Rydberg blockade on a king's graph with vacancies (20 atoms), at detuning Δ = 0

20 atoms sit on a square grid of spacing 1 (dots are empty):
  1  2  .  3  4
  5  6  7  8  9
 10 11 12 13  .
 14  . 15 16 17
  . 18 19  . 20
A radius of 1.6 blockades 47 pairs. No such pair may be doubly excited. In units of half the Rabi frequency, H = −Σ σˣᵢ − Δk on the allowed configurations, where k counts excited atoms and Δ = 0. Bound the lowest energy E₀.

Bounds, including those on Hψ/ψ, ⟨k⟩ and the cliques' levels, are rounded outwards (lower ones down, upper ones up). Widths come from the printed bounds.

Keeping the blockade only inside the cliques {1,2,5,6}, {3,4,9}, {7,8,12,13}, {10,11,14}, {15,18,19}, {16,17,20} enlarges the space, which can only lower the energy. Each clique is then a superatom whose drive grows as √size, with lowest level −√4 = −2 and −√3 > −1.733, so E₀ ≥ −2×2 − 4×1.733 = −10.932.

Off-diagonal elements are ≤ 0, so E₀ ≥ min Hψ/ψ for any ψ > 0 (Barta). The N(k) configurations with k excitations leave at most F(k) atoms free to be excited. Take ψ = 0.55ᵏ. Then Hψ/ψ (last column) is lowest for an excited set that leaves the most free:
k | N | such a set | its free atoms | F | −k/0.55 − 0.55F ≥
0 | 1 | {} | {1…20} | 20 | −11
1 | 20 | {20} | {1…15,18,19} | 17 | −11.17
2 | 143 | {19,20} | {1…14} | 14 | −11.34
3 | 464 | {14,19,20} | {1…9,12,13} | 11 | −11.51
4 | 703 | {1,10,18,20} | {3,4,7,8,9,12,13} | 7 | −11.13
5 | 454 | {3,13,14,19,20} | {1,2,5,6} | 4 | −11.3
6 | 96 | {1,3,10,12,17,18} | {} | 0 | −10.91
So this ψ gives E₀ ≥ −11.51. From above, ψ = 0.5ᵏ weights the rows by N×0.25ᵏ ≈ 1, 5, 8.94, 7.25, 2.75, 0.443, 0.0234. The unrounded weights give ⟨k⟩ ≥ 2.282, so E₀ ≤ −(2/0.5)⟨k⟩ ≤ −9.12.

Now let ψ be any function of k. Barta gives E₀ ≥ −11.31 if every ratio r(k) = ψ(k+1)/ψ(k) has F(k)r(k) ≤ 11.31 − k/r(k−1). Rounding each down:
  r(0) = 11.31/20 → 0.565
  r(1) = (11.31 − 1/0.565)/17 → 0.561
  r(2) = (11.31 − 2/0.561)/14 → 0.553
  r(3) = (11.31 − 3/0.553)/11 → 0.535
  r(4) = (11.31 − 4/0.535)/7 → 0.547
  r(5) = (11.31 − 5/0.547)/4 → 0.542
and finally 11.31 − 6/0.542 ≈ 0.24 ≥ 0. This is a tridiagonal eigenproblem with squared off-diagonals (k+1)F(k) = 20, 34, 42, 44, 35, 24. Rayleigh's upper bound replaces F(k) by its mean (k+1)N(k+1)/N(k), giving 20, 2²×143/20 ≈ 28.6, 3²×464/143 ≈ 29.2, 4²×703/464 ≈ 24.2, 5²×454/703 ≈ 16.1, 6²×96/454 ≈ 7.61.

Barta's and Rayleigh's bounds, each optimized separately, with parameters counted after symmetry and widths relative to the 9.379 that driving provably gains:
  ψ(k), from the two tridiagonal eigenvalues (6 parameters): [−11.3031, −9.1508], 23%
  a factor per excited atom (20 parameters): [−10.7476, −9.3450], 15%
  × a function of k (25 parameters, 0.1 s): [−10.2365, −9.3515], 9.4%
  × a factor per free atom (42 parameters, 0.3 s): [−9.5496, −9.3770], 1.8%
  × pair factors at distance 2 in the blockade graph (94 parameters, 2 s): [−9.4762, −9.3777], 1.1%
  eigenvector (all 1881 configurations): [−9.3791, −9.3790]

Elsewhere ψ(k) gives [−4.31, −3.94] at Δ = −4, [−18.95, −15.81] at Δ = 2 and [−121.19, −120.38] at Δ = 20. For large Δ the ends approach −6Δ − 24/Δ and −6Δ − 7.61/Δ.